Order of two Bloch levels at Γ in a face-centred cubic lattice with space group Fd3̄m

A particle in the infinite continuum has H = −∇² + V, with

V = −0.6 C₁ − 0.2 C₂
C₁ = sin(x + y) sin z + cos(x − y) cos z
C₂ = cos(2x + 2y) − cos(2x − 2y) + cyclic

Lengths are in units of a/2π and energies of (2πħ/a)²/2m, for a cube of side a. Reciprocal vectors G = (h, j, l) have integer entries that are all even or all odd, and |G|² = h² + j² + l².

At Bloch vector k = (0, 0, 0), sector A is even under (x, y, z) → (z, y, x) and (y, x, z), and odd under (−x, y + π/2, z + π/2). Sector B is even under (−z + π/2, y, −x + π/2) and (x + π/2, −y, z + π/2), and odd under (x + π/2, y + π/2, −z). Bound their lowest levels, E_A and E_B, and Δ = E_B − E_A. “+ cyclic” adds the two images, under x → y → z → x, of all the terms before it in its sum.

Bounds are rounded outwards (lower ones down, upper ones up). Percentages, and bounds on Δ for this V, come from the printed numbers.

Term by term V ≥ −(0.6×2 + 0.2×6) = −2.4, and subdividing the cell proves V ≥ v = −0.626.

Sector A has symmetrized waves of kinetic energy 3, 4, 11, …, of which six are needed.

function | kinetic energy t | mean square
f₁ = sin(x + y) cos z + cos(x − y) sin z | 3 | 1/2
f₂ = sin 2x + sin 2y + sin 2z | 4 | 3/2
f₃ = sin(3x + y + z) − sin(3x + y − z) − sin(3x − y + z) − sin(3x − y − z) + cyclic | 11 | 6
f₄ = sin 2x sin 2y sin 2z | 12 | 1/8
f₅ = sin(3x + 3y + z) + sin(3x + 3y − z) − sin(3x − 3y + z) + sin(3x − 3y − z) + cyclic | 19 | 6
f₆ = cos 4x sin 2y + cos 4x sin 2z + cyclic | 20 | 3/2

C₁f₁ = (1/2) f₂ + (1/2) f₄
C₂f₁ = −(3/2) f₁ + (1/2) f₃ + (1/4) f₅
Vf₁ = 0.3 f₁ − 0.3 f₂ − 0.1 f₃ − 0.3 f₄ − 0.05 f₅
C₁f₂ = (3/2) f₁ − (1/4) f₃
C₂f₂ = −2 f₂ − 6 f₄ + f₆
Vf₂ = −0.9 f₁ + 0.4 f₂ + 0.15 f₃ + 1.2 f₄ − 0.2 f₆

So f₁ has energy θ = 3 + 0.3 = 3.3, and squared couplings (after normalization) w₂ = 0.3²×3 = 0.27, w₃ = 0.1²×12 = 0.12, w₄ = 0.3²/4 = 0.0225 and w₅ = 0.05²×12 = 0.03. Orthogonal to f₁ and f₂, H ≥ t + v ≥ 11 − 0.626 = 10.374. So E = 3.085 is a lower bound if the Schur complement of H − E on f₁ and f₂ is nonnegative. Each other function lowers that by at most the product of its couplings over t + v − E, which leaves 1/2 × [[a, b], [b, c]], with
a = 0.215 − 0.12/7.289 − 0.0225/8.289 − 0.03/15.289 ≥ 0.1938
c = 3.945 − 0.27/7.289 − 0.36/8.289 − 0.12/16.289 ≥ 3.8571
|b| = |−0.9 + 0.18/7.289 + 0.09/8.289| ≤ 0.8645
As a > 0 and ac ≥ b², E_A ≥ 3.085. From above, f₁ + u f₂ has energy (3.3 − 1.8 u + 13.2 u²)/(1 + 3 u²), and u = 0.23 gives E_A ≤ 3.094.

Sector B starts at t = 3, 4, 8, …, of which eight are needed.

function | t | mean square
g₁ = cos(x + y) cos z + sin(x − y) sin z | 3 | 1/2
g₂ = cos 2y | 4 | 1/2
g₃ = cos 2x cos 2z | 8 | 1/4
g₄ = sin(x + 3y) sin z + cos(x − 3y) cos z | 11 | 1/2
g₅ = sin 2x cos 2y sin 2z | 12 | 1/8
g₆ = cos(3x + 3y) cos z − sin(3x − 3y) sin z − sin(x + 3y) sin 3z + cos(x − 3y) cos 3z | 19 | 1
g₇ = sin(3x + y) sin 3z + cos(3x − y) cos 3z | 19 | 1/2
g₈ = sin 2x sin 4y + sin 4y sin 2z | 20 | 1/2

C₁g₁ = (1/2) g₂ + (1/2) g₃ + (1/2) g₅
C₂g₁ = (1/2) g₁ − g₄ + (1/2) g₆ − (1/2) g₇
Vg₁ = −0.1 g₁ − 0.3 g₂ − 0.3 g₃ + 0.2 g₄ − 0.3 g₅ − 0.1 g₆ + 0.1 g₇
C₁g₂ = (1/2) g₁ + (1/2) g₄
C₂g₂ = −2 g₅ − g₈
Vg₂ = −0.3 g₁ − 0.3 g₄ + 0.4 g₅ + 0.2 g₈

Here θ = 3 − 0.1 = 2.9, and w₂ = 0.3² = 0.09, w₃ = 0.3²/2 = 0.045, w₄ = 0.2² = 0.04, w₅ = 0.3²/4 = 0.0225, w₆ = 0.1²×2 = 0.02 and w₇ = 0.1² = 0.01. Keeping g₁ and g₂, with E = 2.809 below 8 − 0.626:
a = 0.091 − 0.045/4.565 − 0.04/7.565 − 0.0225/8.565 − 0.03/15.565 ≥ 0.0713
c = 1.191 − 0.09/7.565 − 0.04/8.565 − 0.04/16.565 ≥ 1.172
|b| = |−0.3 + 0.06/7.565 + 0.03/8.565| ≤ 0.2886
As a > 0 and ac ≥ b², E_B ≥ 2.809. From above, g₁ + u g₂ has energy (2.9 − 0.6 u + 4 u²)/(1 + u²), and u = 0.25 gives E_B ≤ 2.824.

So far −0.285 ≤ Δ ≤ −0.261, which already puts B lower. Now let P project on a sector's n functions of least kinetic energy, listed above or not. Ritz's upper bound ignores the rest. Schur's lower bound keeps the couplings to them, but lowers V to −0.626 among them. Aronszajn's lowers W = V + 0.626 ≥ 0 to WP(PWP)⁻¹PW, and also bounds the second level, which Temple's inequality needs.

sector | n | Ritz (upper) | Schur | Aronszajn | Temple | (upper − best lower)/splitting | time
A | 1 | 3.30 | 2.80 | 2.92 | 2.67 | 138% | 4 ms
A | 3 | 3.0879 | 3.0858 | 3.0858 | 3.0668 | 0.76% | 5 ms
A | 7 | 3.0859462 | 3.0859431 | 3.0859431 | 3.0858940 | 0.0011% | 4 ms
B | 1 | 2.90 | 2.73 | 2.77 | 2.59 | 47% | 4 ms
B | 3 | 2.8154 | 2.8104 | 2.8105 | 2.7724 | 1.8% | 4 ms
B | 8 | 2.81106 | 2.81085 | 2.81085 | 2.80837 | 0.076% | 4 ms
B | 19 | 2.81086596 | 2.81086557 | 2.81086557 | 2.81085524 | 0.00014% | 5 ms

Hence −0.27508063 ≤ Δ ≤ −0.27507714, and B is lower. Among all the levels at this k (uncertified), E_A is band 8 and E_B is shared by bands 2 to 4.

First-order perturbation theory gives Δ = −0.4. Second order gives 3.3 − 0.27/1 − 0.12/8 − 0.0225/9 − 0.03/16 ≈ 3.0106 for A, which is provably too low, by about 27% of |Δ|. For B it gives 2.9 − 0.09/1 − 0.045/5 − 0.04/8 − 0.0225/9 − 0.03/16 ≈ 2.7916, which is provably too low, by about 7.0% of |Δ|.

With λV in place of V, the two unrounded second-order sums predict Δ ≈ −0.4 λ + 0.181 λ².

λ | predicted | certified Δ
−1 | 0.581 | [0.556, 0.557]
0.25 | −0.0887 | [−0.0894, −0.0893]
0.5 | −0.155 | [−0.162, −0.161]
1 | −0.219 | [−0.276, −0.275]
2 | −0.0760 | [−0.468, −0.467]
4 | 1.30 | [−0.850, −0.849]